A two-electron Si quantum dot in a magnetic field

Two electrons move in a continuous plane with ħω₀ = 1 meV of parabolic confinement and a perpendicular field of 2 T. Si is modelled by one band with m* = 0.19, dielectric constant 11.7 and |g*| = 2, taking 1 hartree = 27211.4 meV and μ_B = 0.057884 meV/T as exact. Is the ground state a singlet or a triplet?

Bounds on ε, on energies and on the fields at which levels change order are rounded outwards (lower ones down, upper ones up). Percentages come from the printed bounds.

In meV, ½ħω_c = 0.057884 × 2/0.19 = 0.60931, ħω = √(1² + 0.60931²) = 1.1710, and the effective hartree is 27211.4 × 0.19/11.7² = 37.769. So the relative motion is p² + r²/4 + λ/r with λ = √(37.769/1.1710) = 5.6792. If λ/r raises its lowest level of angular momentum m by ε, the energy is 1.1710(2 + m + ε) − 0.60931m, less 2 × 0.057884 × 2 = 0.2315 for the triplets of odd m. Only m ≥ 0 can win.

In the free state, Bazley gives ε ≥ min(λ/⟨r⟩, 2), and first order ε ≤ λ⟨r⟩/(2m + 1). The tangent 1/r ≥ 3/2a − r²/2a³ leaves an oscillator.
m | ⟨r⟩ | Bazley | a | tangent | first order
0 | √(π/2) | 2.000 | 2.4 | 3.5495 + 1(√0.1784 − 1), so 2.971 | 7.118
1 | (3/2)√(π/2) | 2.000 | 2.6 | 3.2765 + 2(√0.3538 − 1), so 2.466 | 3.559
2 | (15/8)√(π/2) | 2.000 | 2.9 | 2.9375 + 3(√0.5343 − 1), so 2.130 | 2.670
3 | (35/16)√(π/2) | 2.000 | 3.2 | 2.6621 + 4(√0.6534 − 1), so 1.895 | 2.225

Now let f be that state times n powers of r. Rayleigh–Ritz gives upper bounds, and the inner projection λ/r ≥ λ|g⟩⟨g|r|g⟩⁻¹⟨g|, on the functions g = (free Hamiltonian − energy)f, gives lower ones.
m | at λ = 0 | simple bounds | n = 8
0 | 2.342 | [5.821, 10.678] | [6.60705, 6.60706]
1 | 2.672 | [5.559, 6.840] | [6.01694, 6.01695]
2 | 3.465 | [5.959, 6.592] | [6.25202, 6.25203]
3 | 3.796 | [6.137, 6.402] | [6.21828, 6.21829]
The tangent at a = 3.4 puts m = 4 above 6.373 even with the Zeeman term, and rises by about 0.38 for each further m. So the ground state is the m = 1 triplet, with the m = 2 singlet 0.23507 to 0.23509 meV higher. Of the listed m, the simple bounds would leave m = 0, 1, 2 and 3 open.

The first five m have these energies at other fields, where a higher m may lie lower.
B (T) | ħω | λ | m = 0 | m = 1 | m = 2 | m = 3 | m = 4
0 | √(1 + 0²) = 1.000 | 6.146 | [5.847, 5.848] | [6.050, 6.051] | [6.554, 6.555] | [7.226, 7.227] | [7.994, 7.995]
0.5 | √(1 + 0.15233²) = 1.0115 | 6.111 | [5.899, 5.900] | [5.895, 5.896] | [6.312, 6.313] | [6.783, 6.784] | [7.466, 7.467]
1 | √(1 + 0.30465²) = 1.0454 | 6.011 | [6.051, 6.052] | [5.846, 5.847] | [6.190, 6.191] | [6.477, 6.478] | [7.094, 7.095]
3 | √(1 + 0.9140²) = 1.355 | 5.280 | [7.399, 7.400] | [6.442, 6.443] | [6.609, 6.610] | [6.302, 6.303] | [6.810, 6.811]
4 | √(1 + 1.2186²) = 1.5764 | 4.895 | [8.327, 8.328] | [7.019, 7.020] | [7.146, 7.147] | [6.599, 6.600] | [7.114, 7.115]
6 | √(1 + 1.8279²) = 2.0836 | 4.258 | [10.367, 10.368] | [8.388, 8.389] | [8.491, 8.492] | [7.525, 7.526] | [8.114, 8.115]

These selected pairs of levels provably change order:
m | n | between (T) | width/upper end | time
0 and 1 | 2 | not resolved | – | –
0 and 1 | 3 | 0.425 and 0.500 | 15% | 0.35 s
0 and 1 | 4 | 0.4889 and 0.4900 | 0.22% | 0.21 s
0 and 1 | 6 | 0.48948 and 0.48949 | 0.0020% | 0.19 s
1 and 3 | 8 | 2.56288 and 2.56289 | 0.00039% | 0.26 s